A two-dimensional donor in a half disc: local-energy bounds

In effective atomic units, H = −½∇² − 1/r acts in the 2D continuum region r < 5, 0 < φ < π, with ψ = 0 at r = 5 and ψ = 0 on the flat part of the boundary. Bound E, the lowest level with the angular factor sin φ, from both sides. Levels are counted within that sector.

Bounds, including intermediate ones, are rounded outwards (lower ones down, upper ones up). Gaps and shortfalls come from the printed numbers.

Removing the wall at r = 5 lowers every level, to the Coulomb level n = 1 + 1/2 = 3/2, so E ≥ −1²/(2·1.5²) ≥ −0.2223. A share 0.87 of the kinetic energy holds −1/r above its level n = 3/2, −(2/9)/0.87. The other 0.13 sees the empty cavity, whose lowest level exceeds 0.2936, so E ≥ 0.13·0.2936 − (2/9)/0.87 ≥ −0.2173. The tangent 1/r ≤ (15/32)/r² + 8/15 turns the empty cavity's Bessel order 1 into 1/4. That function's first positive zero exceeds 2.78, so E ≥ 2.78²/50 − 8/15 ≥ −0.3788.

The angular factor is an eigenfunction of the angular Laplacian with eigenvalue −1. Put r = 5x and write the radial function as r f(x). On 0 < x < 1,
  Hf = [−x f″ − 3f′ − 10f]/(50x).
The boundary condition is f(1) = 0. If f > 0 inside, E lies between the extremes of the local energy e = Hf/f (Barta). For e to stay finite, f needs f′(0) = −(10/3)f(0) (the cusp) and f″(1) = −3f′(1).

For f = a₀ + a₁x + a₂x² + a₃x³ that means 10a₀ + 3a₁ = 0, a₀ + a₁ + a₂ + a₃ = 0 and 3a₁ + 8a₂ + 15a₃ = 0, so f = 21 − 70x + 75x² − 26x³ = (1 − x)(21 − 49x + 26x²). It has a zero between 0 and 3/4, since f(3/4) = −9/32, and gives no bound.

Degree 5 allows:
  f = (1 − x)(15 − 35x + 40x² − 24x³ + 6x⁴) = 15 − 50x + 75x² − 64x³ + 30x⁴ − 6x⁵,
  f′ = −50 + 150x − 192x² + 120x³ − 30x⁴,
  f″ = 150 − 384x + 360x² − 120x³,
  50x·Hf = −100x + 210x² − 80x³ − 90x⁴ + 60x⁵,
  e = (−10 + 11x + 3x² − 6x³)/(75 − 175x + 200x² − 120x³ + 30x⁴).
Expand both polynomials in x^j(1 − x)^(4 − j):
j | numerator | denominator | ratio
0 | −10 | 75 | −0.133
1 | −29 | 125 | −0.232
2 | −24 | 125 | −0.192
3 | −7 | 55 | −0.127
4 | −2 | 10 | −0.200
The denominators are positive, so f has no other zero and e is a weighted mean of the ratios. Rows 1 and 3 prove −0.232 ≤ E ≤ −0.127. Subdivision sharpens that to −0.200 ≤ E ≤ −0.133, with e least at x = 1.

Degree 8 does better:
  f = (1 − x)(162 − 378x + 476x² − 410x³ + 265x⁴ − 127x⁵ + 40x⁶ − 6x⁷) = 162 − 540x + 854x² − 886x³ + 675x⁴ − 392x⁵ + 167x⁶ − 46x⁷ + 6x⁸,
  f′ = −540 + 1708x − 2658x² + 2700x³ − 1960x⁴ + 1002x⁵ − 322x⁶ + 48x⁷,
  f″ = 1708 − 5316x + 8100x² − 7840x³ + 5010x⁴ − 1932x⁵ + 336x⁶,
  50x·Hf = −1432x + 4750x² − 7340x³ + 6970x⁴ − 4096x⁵ + 1228x⁶ − 20x⁷ − 60x⁸,
  e = (−716 + 1659x − 2011x² + 1474x³ − 574x⁴ + 40x⁵ + 30x⁶)/(4050 − 9450x + 11900x² − 10250x³ + 6625x⁴ − 3175x⁵ + 1000x⁶ − 150x⁷).
Expand both polynomials in x^j(1 − x)^(7 − j):
j | numerator | denominator | ratio
0 | −716 | 4050 | −0.17679
1 | −3353 | 18900 | −0.17741
2 | −7093 | 40250 | −0.17622
3 | −8756 | 49250 | −0.17779
4 | −6668 | 37375 | −0.17841
5 | −3099 | 17500 | −0.17709
6 | −829 | 4675 | −0.17733
7 | −98 | 550 | −0.17818
Rows 4 and 2 prove −0.17841 ≤ E ≤ −0.17622. Subdivision sharpens that to −0.17819 ≤ E ≤ −0.17679, with e least at x = 1.

The next level in the sector is Δ ≈ 0.612 higher. Polynomials fitted to flatten e about a numerical solution's energy, checked exactly, give:
degree | lower | upper | gap/Δ | seconds
5 | −0.198 | −0.149 | 0.080 | 0.007
7 | −0.17771 | −0.17688 | 0.0014 | 0.01
9 | −0.1772949 | −0.1772872 | 1.3e-5 | 0.01
11 | −0.177291131 | −0.177291083 | 7.8e-8 | 0.02

At E ≈ −0.1773 the eigenfunction's series begins 1 − 3.33x + 5.27x² − 5.49x³ + 4.23x⁴ − 2.60x⁵, and f/162 begins 1 − 3.33x + 5.27x² − 5.47x³ + 4.17x⁴ − 2.42x⁵. The printed f of degree 8 has ⟨r⟩ ≈ 2.221, against 2.222 for the eigenfunction (both uncertified). Its bounds are 0.0023 Δ apart, while its mean energy is only 1.3e-7 Δ above E (from unrounded values). The comparison bounds fall short of the best upper bound by 0.074 Δ (free atom), 0.065 Δ (shared kinetic energy) and 0.33 Δ (inverse-square tangent).

The sector's lowest level of H + g/r is concave in g, with slope ⟨1/r⟩. Local-energy bounds put it above −0.1229 at g = 0.1, above −0.2342 at g = −0.1 and below −0.1772 at g = 0. The two chords give 0.543 ≤ ⟨1/r⟩ ≤ 0.570.